Three-index conditions on a few orbitals: HSCHS, (8e, 7o)

The model geometry is planar Cs, with these bond lengths in Å: C–S1 1.62; C–S2 1.73; C–H1 1.10; S2–H2 1.35. Angles: S1–C–S2 129°, H1–C–S2 110°, H2–S2–C 96°. Dihedral: S1–C–S2–H2 0°. H is the Coulomb Hamiltonian of 8 electrons in the 7 natural orbitals of a ¹A′ CASSCF/cc-pVDZ solution, with 16 inner orbitals (14 a′, 2 a″) kept full. This finite model is defined by its integrals in double precision, and its lower bounds say nothing about the continuum.

Orbitals (Cs labels; main atomic weights):
1 (a″): S2 3pπ
2 (a′): σ(S2–H2); S2 3p 60%, H2 1s 25%
3 (a′): σ(C–S2, S2–H2); S2 3p 47%, C 2p 25%
4 (a″): π(C–S1); S1 3p 63%, C 2p 35%
5 (a″): π*(C–S); C 2p 54%, S1 3p 36%
6 (a′): σ*(C–S2); S2 3p 45%, C 2p 27%
7 (a′): σ*(S2–H2); H2 1s 50%, S2 3p 32%

The determinant Φ with occupations |2222000⟩ lies at −834.0695 hartree. E is H's lowest singlet eigenvalue, in millihartree (mEh) from there, and −E will be called the correlation energy. On which orbitals must T1 and T2′ be imposed to mend the DQG lower bound?

Energy bounds are rounded outwards (lower ones down, upper ones up). The gaps and percentages that follow come from the printed numbers.

⟨H⟩ is linear in the one- and two-electron density matrices (the moments), so its minimum under conditions that every state obeys is a lower bound, here certified in interval arithmetic. The minimizing moments are called the optimum. With annihilators a, occupations n = a†a and their total N, ⟨B†B⟩ ≥ 0 for any linear combination B of monomials aa (D), a†a† (Q) or a†a (G). For aaa (T1) or a†aa (T2), the three-electron terms cancel in ⟨B†B + BB†⟩ ≥ 0. T2′ is ⟨B†B + CC†⟩ ≥ 0, where C is of type a†aa and B adds single annihilators to it. The moments are spin-invariant, and obey the sum rules ⟨X(N − 8)⟩ = ⟨XS_z⟩ = 0 for X = 1 or a†a.

Full CI (254 ¹A′ functions) gives a state Ψ with the leading weights |2222000⟩ 0.931, |2220200⟩ 0.038, |2202020⟩ 0.0050, |1212110⟩ 0.0047, |2022002⟩ 0.0046, |2112002⟩ 0.0035 and occupations 1.989, 1.979, 1.972, 1.919, 0.091, 0.027, 0.024. Ψ proves E ≤ −66.7256 and is numerically exact, so a lower bound's gap to that is its own slack. DQG gives E ≥ −71.73 in 0.3 s, a gap of 5.0044 mEh, or 7.5% of the correlation energy.

Restricted to k orbitals, T1 and T2′ are matrices with one row for each operator, or k(2k² − k + 1) spin-adapted rows. The DQG optimum, with (uncertified) occupations 1.985, 1.976, 1.969, 1.914, 0.098, 0.031, 0.027, violates them by over 10⁻⁵ on 5 of the 21 pairs, 27 of the 35 triples and 35 of the 35 quadruples of orbitals. An eigenvalue is the least value of a condition's mean square over B with coefficients of norm 1. Each line below adds the conditions on one of the most violated sets to DQG, or on all sets of a size at once, as separate matrices.
orbitals | rows | lowest eigenvalue | E ≥ | DQG gap closed
{6,7} | 14 | −0.00057 | −71.73 | 0%
{5,7} | 14 | −0.00029 | −71.73 | 0%
{1,6,7} | 48 | −0.0022 | −71.65 | 1.6%
{1,4,5} | 48 | −0.0019 | −71.52 | 4.2%
{3,6,7} | 48 | −0.0019 | −71.69 | 0.8%
{2,3,6,7} | 116 | −0.0048 | −70.53 | 24%
{1,3,5,7} | 116 | −0.0041 | −71.60 | 2.6%
{1,2,6,7} | 116 | −0.0033 | −71.57 | 3.2%
{1,4,6,7} | 116 | −0.0030 | −71.59 | 2.8%
all pairs | 294 | – | −71.72 | 0.2%
all triples | 1680 | – | −71.23 | 10%
all quadruples | 4060 | – | −69.74 | 40%

Now grow the best of those quadruples, 2 [σ(S2–H2)], 3 [σ(C–S2, S2–H2)], 6 [σ*(C–S2)] and 7 [σ*(S2–H2)], by adding each time the orbital that exposes the lowest eigenvalue. The DQG optimum violates T1 on the set. Take B₁ = a₆↑a₂↓a₂↑, B₂ = a₆↑a₃↑a₂↓ and B₃ = a₇↑a₃↑a₂↓ (braces are anticommutators).
rounded mean of | Ψ | DQG
{B₁†, B₁} = n₂↑n₂↓n₆↑ + (1−n₂↑)(1−n₂↓)(1−n₆↑) = 1 − n₂↑ − n₂↓ − n₆↑ + n₂↑n₂↓ + n₂↑n₆↑ + n₂↓n₆↑ | 0.0135 | 0.0152
{B₂†, B₂} = n₂↓n₃↑n₆↑ + (1−n₂↓)(1−n₃↑)(1−n₆↑) | 0.0050 | 0.0042
{B₃†, B₃} = n₂↓n₃↑n₇↑ + (1−n₂↓)(1−n₃↑)(1−n₇↑) | 0.0045 | 0.0025
{B₁†, B₂} = −[n₂↓n₆↑ − (1−n₂↓)(1−n₆↑)]a†₂↑a₃↑ = (1 − n₂↓ − n₆↑)a†₂↑a₃↑ | −0.0068 | −0.0058
{B₁†, B₃} = −[n₂↓ + (1−n₂↓)]a†₂↑a†₆↑a₇↑a₃↑ = −a†₂↑a†₆↑a₇↑a₃↑ | −0.0038 | −0.0046
{B₂†, B₃} = [n₂↓n₃↑ − (1−n₂↓)(1−n₃↑)]a†₆↑a₇↑ = −(1 − n₂↓ − n₃↑)a†₆↑a₇↑ | 0.0006 | −0.0016
For B = B₁ + 2B₂ + 2B₃, the last column gives ⟨B†B + BB†⟩ = 0.0152 + 4×0.0042 + 4×0.0025 − 4×0.0058 − 4×0.0046 − 8×0.0016 = −0.0124, against 0.0139 in Ψ.
The DQG optimum violates T2′ on the set. Take B₁ = a†₃↓a₆↑a₂↑ and B₂ = a†₂↓a₆↑a₃↑.
rounded mean of | Ψ | DQG
{B₁†, B₁} = n₂↑(1−n₃↓)n₆↑ + (1−n₂↑)n₃↓(1−n₆↑) = n₃↓ − n₂↑n₃↓ + n₂↑n₆↑ − n₃↓n₆↑ | 0.0106 | 0.0123
{B₂†, B₂} = (1−n₂↓)n₃↑n₆↑ + n₂↓(1−n₃↑)(1−n₆↑) | 0.0028 | 0.0016
{B₁†, B₂} = −[n₆↑ + (1−n₆↑)]a†₂↑a†₂↓a₃↓a₃↑ = −a†₂↑a†₂↓a₃↓a₃↑ | −0.0045 | −0.0059
In the last column the cross term's size exceeds the Cauchy–Schwarz limit √(0.0123×0.0016) = 0.0044. For B = B₁ + 2B₂, ⟨B†B + BB†⟩ = 0.0123 + 4×0.0016 − 4×0.0059 = −0.0049, against 0.0038 in Ψ. With 116 rows on {2,3,6,7} (0.5 s), E ≥ −70.53: 24% of the DQG gap is closed.

Adding orbital 1, 4 or 5 would expose an eigenvalue of −0.0024, −0.0019 or −0.0027, so 5 [π*(C–S)] is next. The previous optimum violates T1 on the enlarged set. Take B₁ = a₆↑a₅↑a₂↑ and B₂ = a₆↑a₅↑a₃↑.
rounded mean of | Ψ | optimum
{B₁†, B₁} = n₂↑n₅↑n₆↑ + (1−n₂↑)(1−n₅↑)(1−n₆↑) = 1 − n₂↑ − n₅↑ − n₆↑ + n₂↑n₅↑ + n₂↑n₆↑ + n₅↑n₆↑ | 0.0085 | 0.0089
{B₂†, B₂} = n₃↑n₅↑n₆↑ + (1−n₃↑)(1−n₅↑)(1−n₆↑) | 0.0041 | 0.0026
{B₁†, B₂} = [n₅↑n₆↑ − (1−n₅↑)(1−n₆↑)]a†₂↑a₃↑ = −(1 − n₅↑ − n₆↑)a†₂↑a₃↑ | 0.0053 | 0.0055
In the last column the cross term's size exceeds the Cauchy–Schwarz limit √(0.0089×0.0026) = 0.0048. For B = B₁ − 2B₂, ⟨B†B + BB†⟩ = 0.0089 + 4×0.0026 − 4×0.0055 = −0.0027, against 0.0037 in Ψ.
The previous optimum violates T2′ on the enlarged set. Take B₁ = a†₅↓a₇↑a₃↑ and B₂ = a†₅↓a₇↑a₂↑.
rounded mean of | Ψ | optimum
{B₁†, B₁} = n₃↑(1−n₅↓)n₇↑ + (1−n₃↑)n₅↓(1−n₇↑) = n₅↓ − n₃↑n₅↓ + n₃↑n₇↑ − n₅↓n₇↑ | 0.0096 | 0.0082
{B₂†, B₂} = n₂↑(1−n₅↓)n₇↑ + (1−n₂↑)n₅↓(1−n₇↑) | 0.0046 | 0.0013
{B₁†, B₂} = [(1−n₅↓)n₇↑ − n₅↓(1−n₇↑)]a†₃↑a₂↑ = −(n₅↓ − n₇↑)a†₃↑a₂↑ | −0.0058 | −0.0059
In the last column the cross term's size exceeds the Cauchy–Schwarz limit √(0.0082×0.0013) = 0.0033. For B = B₁ + 2B₂, ⟨B†B + BB†⟩ = 0.0082 + 4×0.0013 − 4×0.0059 = −0.0102, against 0.0048 in Ψ. With 230 rows on {2,3,5,6,7} (0.7 s), E ≥ −70.21: 30% of the DQG gap is closed.

Adding orbital 1 or 4 would expose an eigenvalue of −0.0036 or −0.0049, so 4 [π(C–S1)] is next. The previous optimum violates T1 on the enlarged set. Take B₁ = a₆↑a₅↑a₄↑ and B₂ = a₇↑a₆↑a₃↑.
rounded mean of | Ψ | optimum
{B₁†, B₁} = n₄↑n₅↑n₆↑ + (1−n₄↑)(1−n₅↑)(1−n₆↑) = 1 − n₄↑ − n₅↑ − n₆↑ + n₄↑n₅↑ + n₄↑n₆↑ + n₅↑n₆↑ | 0.00141 | 0.00085
{B₂†, B₂} = n₃↑n₆↑n₇↑ + (1−n₃↑)(1−n₆↑)(1−n₇↑) | 0.00039 | 0.00019
{B₁†, B₂} = −[n₆↑ + (1−n₆↑)]a†₄↑a†₅↑a₇↑a₃↑ = −a†₄↑a†₅↑a₇↑a₃↑ | 0.00008 | 0.00055
In the last column the cross term's size exceeds the Cauchy–Schwarz limit √(0.00085×0.00019) = 0.00040. For B = B₁ − 2B₂, ⟨B†B + BB†⟩ = 0.00085 + 4×0.00019 − 4×0.00055 = −0.00059, against 0.00265 in Ψ.
The previous optimum violates T2′ on the enlarged set. Take B₁ = a†₃↓a₆↑a₄↑, B₂ = a†₄↓a₆↑a₂↑, B₃ = a†₄↓a₆↑a₃↑ and B₄ = a†₄↓a₅↑a₄↑.
rounded mean of | Ψ | optimum
{B₁†, B₁} = (1−n₃↓)n₄↑n₆↑ + n₃↓(1−n₄↑)(1−n₆↑) = n₃↓ − n₃↓n₄↑ − n₃↓n₆↑ + n₄↑n₆↑ | 0.04552 | 0.04416
{B₂†, B₂} = n₂↑(1−n₄↓)n₆↑ + (1−n₂↑)n₄↓(1−n₆↑) | 0.00797 | 0.00993
{B₃†, B₃} = n₃↑(1−n₄↓)n₆↑ + (1−n₃↑)n₄↓(1−n₆↑) | 0.00416 | 0.00378
{B₄†, B₄} = n₄↑(1−n₄↓)n₅↑ + (1−n₄↑)n₄↓(1−n₅↑) | 0.00062 | 0.00130
{B₁†, B₂} = −[n₆↑ + (1−n₆↑)]a†₄↑a†₄↓a₃↓a₂↑ = −a†₄↑a†₄↓a₃↓a₂↑ | 0.00118 | 0.00222
{B₁†, B₃} = −[n₆↑ + (1−n₆↑)]a†₄↑a†₄↓a₃↓a₃↑ = −a†₄↑a†₄↓a₃↓a₃↑ | −0.00231 | −0.00368
{B₁†, B₄} = −[n₄↑ + (1−n₄↑)]a†₄↓a†₆↑a₅↑a₃↓ = −a†₄↓a†₆↑a₅↑a₃↓ | 0.00361 | 0.00644
{B₂†, B₃} = [(1−n₄↓)n₆↑ − n₄↓(1−n₆↑)]a†₂↑a₃↑ = −(n₄↓ − n₆↑)a†₂↑a₃↑ | 0.00491 | 0.00546
{B₂†, B₄} = [(1−n₄↓) + n₄↓]a†₂↑a†₆↑a₅↑a₄↑ = a†₂↑a†₆↑a₅↑a₄↑ | 0.00012 | −0.00016
{B₃†, B₄} = [(1−n₄↓) + n₄↓]a†₃↑a†₆↑a₅↑a₄↑ = a†₃↑a†₆↑a₅↑a₄↑ | −0.00022 | 0.00003
For B = B₁ − 2B₂ + 3B₃ − 3B₄, the last column gives ⟨B†B + BB†⟩ = 0.04416 + 4×0.00993 + 9×0.00378 + 9×0.00130 − 4×0.00222 − 6×0.00368 − 6×0.00644 − 12×0.00546 − 12×0.00016 − 18×0.00003 = −0.00798, against 0.02666 in Ψ. With 402 rows on {2,3,4,5,6,7} (1.4 s), E ≥ −68.94: 56% of the DQG gap is closed.

Orbital 1 [S2 3pπ] comes last. With 644 rows on {1,2,3,4,5,6,7} (3.6 s), E ≥ −66.8660: 97% of the DQG gap is closed, and 0.1404 mEh (0.21% of the correlation energy) is left.

Leaving one orbital out loses part of the full gain, from DQG to T1 and T2′ on all orbitals:
orbital | occupation in Ψ | E ≥ | share of the full gain lost
1 [S2 3pπ] | 1.989 | −68.94 | 43%
2 [σ(S2–H2)] | 1.979 | −70.03 | 65%
3 [σ(C–S2, S2–H2)] | 1.972 | −70.63 | 77%
4 [π(C–S1)] | 1.919 | −69.08 | 46%
5 [π*(C–S)] | 0.091 | −69.36 | 51%
6 [σ*(C–S2)] | 0.027 | −69.90 | 62%
7 [σ*(S2–H2)] | 0.024 | −69.66 | 57%

So 6 of the 7 orbitals, with 62% of the rows, bring 57% of what all 7 gain.